Extinction rate of a population with double branching and pair annihilation

Each site of an infinite chain is empty (0) or holds a particle (1). Strings of adjacent sites change as follows:
1 → 0 at rate 1
010 → 111 at rate 0.5
11 → 00 at rate 0.25
Bound the gap α above the empty state: the supremum of the rates at which the mean particle number decays exponentially from every finite start.

Bounds are rounded outwards (lower ones down, upper ones up). The percentage width comes from the printed bounds.

Let [w] count the occurrences of a pattern w, with * for any site, and let a prime denote the expected rate of change. Empty sites can be eliminated, as in [10] = [1] − [11]. Then
[1]′ = −2.5[11] + [111]
[11]′ = [1] − 4.25[11] + [1*1] − 0.5[111] − 0.5[1*11] − 0.5[11*1] + [1111]
[111]′ = 0.5[1] − [11] + [1*1] − 4[111] − 0.5[1111] − [11*11] + [11111]

Lower bounds. These equations need not close. It is enough to find a combination F, at least a multiple of the particle number, with F′ ≤ −γF in every finite configuration; then α ≥ γ.
- F = [1] has F′ = −2.5[11] + [111]. On the configurations 1, 11, 101, 111, 1001, 1011, 1101, 1111, −F′/F is 0, 1.25, 0, 1.33, 0, 0.83, 0.83, 1.38. In general −F′ = 1.5[11] + [011] ≥ 0, which does not show decay.
- F = 20[1] − 9[11] = 11[1] + 9[01] has F′ = −9[1] − 11.75[11] − 9[1*1] + 24.5[111] + 4.5[1*11] + 4.5[11*1] − 9[1111]. On the configurations 1, 11, 101, 111, 1001, 1011, 1101, 1111, −F′/F is 0.45, 0.96, 0.68, 0.83, 0.45, 0.85, 0.85, 0.76. In general −F′ − 0.45F = 0.3[11] + 11[011] + 4.5[101] + 4.5[0011] + 4.5[0101] ≥ 0, so α ≥ 0.45.
- F = 4[1] − 3[11] + [111] = 2[1] + [01] + [010] has F′ = −2.5[1] + 1.75[11] − 2[1*1] + 1.5[111] + 1.5[1*11] + 1.5[11*1] − 3.5[1111] − [11*11] + [11111]. On the configurations 1, 11, 101, 111, 1001, 1011, 1101, 1111, −F′/F is 0.63, 0.65, 0.88, 0.64, 0.63, 0.69, 0.69, 0.69. In general −F′ − 0.62F = 0.02[1] + 0.05[11] + 0.5[0101] + 0.06[0110] + 0.5[1010] + 0.44[1111] + [01010] ≥ 0, so α ≥ 0.62.

Upper bounds. Ending the process once its particles span more than 3 sites only speeds the decay. The shapes 1, 11, 101, 111 then have the generator G = [[−1.5,0,0,0.5], [2,−2.25,0,0], [2,0,−3,0], [0.5,2,1,−3.5]]. The vector f = (15, 20, 13, 22) has −Gf = (11.5, 15, 9, 16.5) ≤ 0.767f, so α ≤ 0.767. Widths 2, 4, 6, 9, 12 with f optimized give 1.50, 0.681, 0.6615, 0.659583, 0.659535 (the last in 4 s).

An F with F′ ≥ −γF likewise gives α ≤ γ. Linear programs over the patterns up to each length, verified in integers, give:
length | α ≥ | α ≤ | seconds
1 | none | 1.50 | 0.2
2 | 0.455 | 0.942 | 0.2
3 | 0.632 | 0.760 | 0.2
4 | 0.6550 | 0.690 | 0.2
5 | 0.65921 | 0.6680 | 0.3
6 | 0.659480 | 0.6619 | 0.7
8 | 0.659530 | 0.65973 | 14

So 0.659530 ≤ α ≤ 0.659535, a width of under 0.001% of the upper bound. Of the lengths tried, 2 is the first to prove exponential extinction.